Shooting with a truncated series for a Coulomb-plus-quartic potential in two dimensions

(a) A particle in two dimensions has H = −∇² + V with V = 9r⁴ − 16/r (ħ²/2m = 1). E₀ is its lowest energy. Enclose E₀ with a few terms of a Taylor series.
(b) E₀ is its lowest energy with angular momentum ℓ = 1. The rest is as in (a).

Bounds are rounded outwards (lower ones down, upper ones up). Gaps and percentages come from the rounded numbers as printed.

(a) The ground state has no node, so work among radial states. Here ∇²ψ = ψ″ + ψ′/r, with weight r.

Solve (H − E)Pφ = 0 by a series P = Σcₙrⁿ with c₀ = 1, and cut it off, leaving (H − E)Pφ = Rφ. If P > 0 and R ≥ 0, Barta's inequality gives E₀ ≥ E. If R ≤ 0 up to a first zero of P, then Pφ cut off there is a trial state, and E₀ ≤ E.

With E = −256 and φ = e^(−16r), n²cₙ = (32n − 32)cₙ₋₁ + 9cₙ₋₆. So c₁ = 0 and c₂ = 0/4 = 0. Stopping there,
  P = 1 > 0
  R = 9r⁴ ≥ 0
so E₀ ≥ −256.

With E = −2559/10 and φ = e^(−16r), n²cₙ = (32n − 32)cₙ₋₁ − (1/10)cₙ₋₂ + 9cₙ₋₆. So c₁ = 0, c₂ = (−1/10)/4 = −1/40 and c₃ = (−8/5)/9 = −8/45. Stopping there,
  P(2) = 1 − 1/10 − 64/45 < 0
  −R = 8r⁷/5 + 9r⁶/40 − 9r⁴ − 4r³/225 + 20477r²/1200 = r²(r − 4/3)²(8r³/5 + 539r²/120 + 137r/15 + 199/27) + 6884r³/2025 + 385037r²/97200 ≥ 0 up to r = 2
so E₀ ≤ −2559/10 = −255.9.

So −256.000 ≤ E₀ ≤ −255.900, a gap of 0.039% of the kinetic energy (256). Numerically (uncertified) E₀ ≈ −255.9990. On the same scale the lower bound misses it by 0.00039%, and the upper by 0.039%.

(b) Writing ψ = re^(iθ)f(r) makes f a radial function in 4 dimensions, with ∇²f = f″ + 3f′/r and weight r³.

With E = −85/3 and φ = e^(−13r/2), n(n + 2)cₙ = (13n − 19/2)cₙ₋₁ − (167/12)cₙ₋₂ + 9cₙ₋₆. So c₁ = (7/2)/3 = 7/6 and c₂ = (77/4 − 167/12)/8 = 2/3. Stopping there,
  P = 2r²/3 + 7r/6 + 1 > 0
  R = 6r⁶ + 21r⁵/2 + 9r⁴ − 167r²/18 + 247r/72 = r(r − 1/2)²(6r³ + 146r²/9 + 160r/9 + 247/18) + 5r⁵/18 + 107r⁴/18 ≥ 0
so E₀ ≥ −85/3 > −28.34.

With E = −138/5 and φ = e^(−9r/2), n(n + 2)cₙ = (9n − 23/2)cₙ₋₁ + (147/20)cₙ₋₂ + 9cₙ₋₆. So c₁ = (−5/2)/3 = −5/6, c₂ = (−65/12 + 147/20)/8 = 29/120 and c₃ = (899/240 − 49/8)/15 = −571/3600. Stopping there,
  P(2) = 1 − 5/3 + 29/30 − 571/450 < 0
  −R = 571r⁷/400 − 87r⁶/40 + 15r⁵/2 − 9r⁴ + 27979r³/24000 + 1519r²/720 = r³(r − 1)²(571r²/400 + 17r/25 + 2973/400) + (1037/200)r²(r − 3/5)² + r²(21881/90000 − 1073r/24000) ≥ 0 up to r = 2
so E₀ ≤ −138/5 = −27.6.

With E = −111/4 and φ = e^(−11r/2), n(n + 2)cₙ = (11n − 21/2)cₙ₋₁ − (5/2)cₙ₋₂ + 9cₙ₋₆. So c₁ = (1/2)/3 = 1/6, c₂ = (23/12 − 5/2)/8 = −7/96, c₃ = (−105/64 − 5/12)/15 = −79/576 and c₄ = (−5293/1152 + 35/192)/24 = −5083/27648. Stopping there,
  P(2) = 1 + 1/3 − 7/24 − 79/72 − 5083/1728 < 0
  −R = 5083r⁸/3072 + 79r⁷/64 + 21r⁶/32 − 3r⁵/2 − 523079r⁴/55296 + 433427r³/55296 = r³(r − 1)²(5083r³/3072 + 6979r²/1536 + 8283r/1024 + 1639/768) + 8r³(r − 5/6)² + 2935r⁴/55296 + 8219r³/55296 ≥ 0 up to r = 2
so E₀ ≤ −111/4 = −27.75.

So −28.34 ≤ E₀ ≤ −27.75, a gap of 2.0% of the kinetic energy (30.2). Numerically (uncertified) E₀ ≈ −27.947. On the same scale the lower bound misses it by 1.3%, and the upper bounds −27.60 and −27.75 by 1.1% and 0.65%.